Ground state of 9 particles with the Coulomb repulsion 1/r on an open cylinder

9 identical classical particles lie on the cylinder ρ = 1, 0 ≤ z ≤ 4 (ρ is the distance from the z axis). Each of the 36 pairs adds v = 1/r, with r the straight-line distance. Enclose the lowest energy E₀ over all configurations.

Bounds are rounded outwards (lower ones down, upper ones up). Gaps come from the printed bounds.

The tangent in r² at r = 3.35 gives v ≥ 0.44776 − 0.0133r² (rounded outwards). All points lie in a ball of squared radius 5, so Σ_pairs r² ≤ 405, and E₀ ≥ 10.73. A regular 9-gon at ρ = 1 has the distances 0.684, 1.286, 1.732, 1.97. Unrounded, they give v = 1.46, 0.778, 0.577, 0.508, so E₀ ≤ 30.0.

The best of 600 numerical descents (point group Cs), with its particles grouped by place on the meridian, and with distances and energies from the unrounded positions:
particles | ρ | z | azimuths φ (°) | nearest r | Σv within
4 | 1 | 0 | 0 89 181 269 | 1.39 to 1.41 | 3.83
2 | 1 | 2.243 | 128 322 | 1.9 | 0.50
3 | 1 | 4 | 45 170 279 | 1.63 to 1.78 | 1.74
Pairs between rows add 3.06 (1 with 2), 2.84 (1 with 3), 2.73 (2 with 3). The total, verified and rounded up, gives E₀ ≤ 14.70.

Let K(x, x′) = Σ_m K_m(s, s′) cos m(φ − φ′), s being the place on the meridian. If each K_m is a positive semidefinite form in a few functions of s, then Σ_ij K, with i = j included, is a sum of squares. Subtracting it and sharing the one-body terms among the pairs gives E₀ ≥ 36 min [v − 2K(x, x′) + W(x) + W(x′)] with W = −K(x, x)/8. With functions adapted to the trial configuration above, a semidefinite program picks K at sampled positions, and the minimum is then bounded rigorously on small cells that cover all positions. Its dual, the relaxed optimum, is a pair distribution that no configuration need have. The table gives its (uncertified) particle count and mean z in zones cut midway between the rows above. Gaps are relative to 9a|v′(a)| = 5.52, with a = 1.63 the median nearest distance.
functions for m = 0, 1, … | relaxed optimum | lower bound | gap | seconds
4 1 | 4.14 at 0.04, 0.83 at 2.12, 4.03 at 4 | 12.80 | 34% | 4.6
4 3 1 | 3.55 at ≈0, 1.89 at 1.99, 3.56 at 4 | 14.19 | 9.2% | 6.8
6 5 3 2 | 3.5 at ≈0, 2 at 2, 3.5 at 4 | 14.55 | 2.7% | 8.2
8 7 6 5 3 | 3.49 at ≈0, 2.03 at 2, 3.48 at 4 | 14.57 | 2.4% | 6.7
11 10 9 8 7 5 3 | 3.48 at ≈0, 2.04 at 2, 3.48 at 4 | 14.58 | 2.2% | 9.6

A harmonic costs nothing on a thin ring where its own sum vanishes. On the trial's largest row, the unrounded angles give Σ_ij cos m(φ − φ′) = 0.0002, 0.01, 0.002, 15.96, 0.005, 0.07 for m = 1 to 6. Of the best kernel's gap of 0.12 (with shares from unrounded values), 70% is the trial's Σ_ij K, led by m = 0 (62%) and m = 6 (4%). Passing from sampled positions to whole cells loses 1%, and the rest is pairs above the minimum.

The number n of particles with 1.125 < z < 2.875 is 2 in the trial and 2.04 in the best kernel's relaxed optimum. Once n is fixed, pairs with two, one or no particles there can have separate minima. For n = 2 a new kernel gives 1 × 0.37632 + 14 × 0.40471 + 21 × 0.40636 ≥ 14.57. One more kernel is made for n = 0 to 1 together and one for n = 3 to 9 together (21 s in all), and each n takes the best bound from any kernel, the earlier ones included:
n | E, at least
0 | 14.79
1 | 14.68
2 | 14.58
3 | 14.79
4 | 15.09
5 to 9 | 15.33
Bounds above 14.70 rule out all but n = 1 and 2 for a ground state. In all, 14.58 ≤ E₀ ≤ 14.70, a gap of 2.2% against the tangent's 72%.